Stretching zero-point energy of dichlorogermane

Consider the 4 bonds of dichlorogermane (SMILES [Cl][GeH2][Cl]), leaving out all other motion: 1 and 2 are Ge–Cl (2.168 Å, a = 1.46 Å⁻¹); 3 and 4 are Ge–H (1.534 Å, a = 1.46 Å⁻¹). With Δrᵢ a bond's extension and aᵢ its Morse parameter, let xᵢ = aᵢΔrᵢ ∈ ℝ, pᵢ = −i∂/∂xᵢ and yᵢ = 1 − exp(−xᵢ). Wilson's kinetic matrix and B3LYP/def2-SVP force constants, rounded and without couplings under 0.4%, give symmetric matrices g and f. In cm⁻¹, H = p·gp + y·fy, with

p·gp = 1.51(p₁² + p₂²) + 36.1(p₃² + p₄²) − 0.32p₁p₂ − 0.3(p₁p₃ + p₁p₄ + p₂p₃ + p₂p₄) − 0.42p₃p₄,
y·fy = 30400(y₁² + y₂²) + 32600(y₃² + y₄²) + 3000y₁y₂ + 530(y₁y₃ + y₁y₄ + y₂y₃ + y₂y₄).

Bound its lowest eigenvalue E. All claims are about this model, not about experiment.

Bounds, including any figure marked "at least", are rounded outwards (lower ones down, upper ones up); within lower bounds, ε and d·η/2 are rounded up, and the bonds' energies down, while the full N is shrunk slightly. The percentages below come from the printed numbers.

Uncoupled, each bond would be a Morse oscillator with energy √(gᵢᵢfᵢᵢ) − gᵢᵢ/4, in all 2·213.875 + 2·1075.807 = 2579.364. Since |2gᵢⱼpᵢpⱼ| ≤ ε(gᵢᵢpᵢ² + gⱼⱼpⱼ²) for ε = |gᵢⱼ|/√(gᵢᵢgⱼⱼ), and likewise for f, paying for the cross terms leaves the shares (0.852, 0.852, 0.952, 0.952) of the gᵢᵢ and (0.932, 0.932, 0.982, 0.982) of the fᵢᵢ. So E ≥ 2·190.59 + 2·1040.31 = 2461.8, and with one quantum in bond 1 the next level is at least 2841.07.

Completing a square with any vector field F(x) gives p·gp ≥ div F − F·g⁻¹F. Take F = N(y − η) for a matrix N with diagonal d, so that div F = Σdᵢ(1 − yᵢ), and put η = f⁻¹d/2. What remains is a quadratic form, and

E ≥ tr N − d·η/2 whenever f − Nᵀg⁻¹N ⪰ 0.

For N = diag(201.1, 201.1, 1074.8, 1074.8) that matrix has the pivots 3290, 2690, 395, 9.49, and E ≥ 2551.8 − 18.25. The choice N = √(gf) makes the matrix vanish. Its trace is half the sum of the harmonic frequencies 414.6, 439.4, 2163.1, 2176.0, which before their rounding is at least 2596.5552. It has d = (213.48, 213.48, 1084.80, 1084.80) and η = (0.00307, 0.00307, 0.0166, 0.0166), whose unrounded values give d·η/2 ≤ 18.6504. A rounded version that passes the test exactly is N = [213.47, −6.21, −3.52, −3.52; −6.21, 213.47, −3.52, −3.52; 3.67, 3.67, 1084.77, −3.18; 3.67, 3.67, −3.18, 1084.77], which gives 2577.830.

From above, take the product of exp(−bᵢ(1 − mᵢ)xᵢ + bᵢyᵢ), with b = (141.9, 141.9, 30.05, 30.05) and means ⟨y⟩ = m = (0.00308, 0.00308, 0.0166, 0.0166). Its energy is 1280.41 (kinetic) + 1280.43 (variances) + 18.68 (m·fm). Ritz's method multiplies it by polynomials in y. Each distance below is to the best opposite bound, 2577.907117 or 2577.907126, relative to the anharmonic correction 18.6504.

method | bound | distance | time
N diagonal | ≥ 2533.55 | 238% | 20 ms
N full (16 entries) | ≥ 2577.9048 | 0.012% | 7 ms
degree 0 (1 function) | ≤ 2579.6 | 9.1% | 30 ms
degree 2 (15 functions) | ≤ 2577.920 | 0.069% | 30 ms
degree 4 (70 functions) | ≤ 2577.907214 | 0.00052% | 40 ms
degree 6 (210 functions) | ≤ 2577.907126 | 4.8×10⁻⁵% | 50 ms

Temple's inequality, with the variance 0.002171 at degree 6 and the next level's bound 2841.07, gives E ≥ 2577.907117. That beats the full N. So 2577.907117 ≤ E ≤ 2577.907126 for dichlorogermane, and the uncoupled value is too high by at least 1.4.

Forcing some entries of N to zero, and maximizing its trace again, shows what the 3 kinds of pair with the largest |NᵢⱼNⱼᵢ| are worth; the loss is the fall in the lower bound. Couplings are relative to the geometric mean of the diagonal, and the correlation of the y's is the Ritz state's.

pairs | bonds | in g | in f | correlation | loss
(1,2) | Ge–Cl, Ge–Cl | −0.106 | 0.049 | −0.078 | 12
(1,3) (1,4) (2,3) (2,4) | Ge–Cl, Ge–H | −0.020 | 0.008 | −0.011 | 13
(3,4) | Ge–H, Ge–H | −0.006 | 0 | −0.003 | 6.2

For other masses, recalculate the full N, and the Ritz value at degree 6 with b and m adapted to the new g. A deuteron on bond 3 makes g₃₃ = 18.29 and 2269.5907 ≤ E ≤ 2269.5932.

Gaps and ratios use the printed bounds unless stated. Intermediate decimals and uncertified values are each rounded from full precision. The final lower bound is from Temple's inequality. The rounded N that is printed proves less.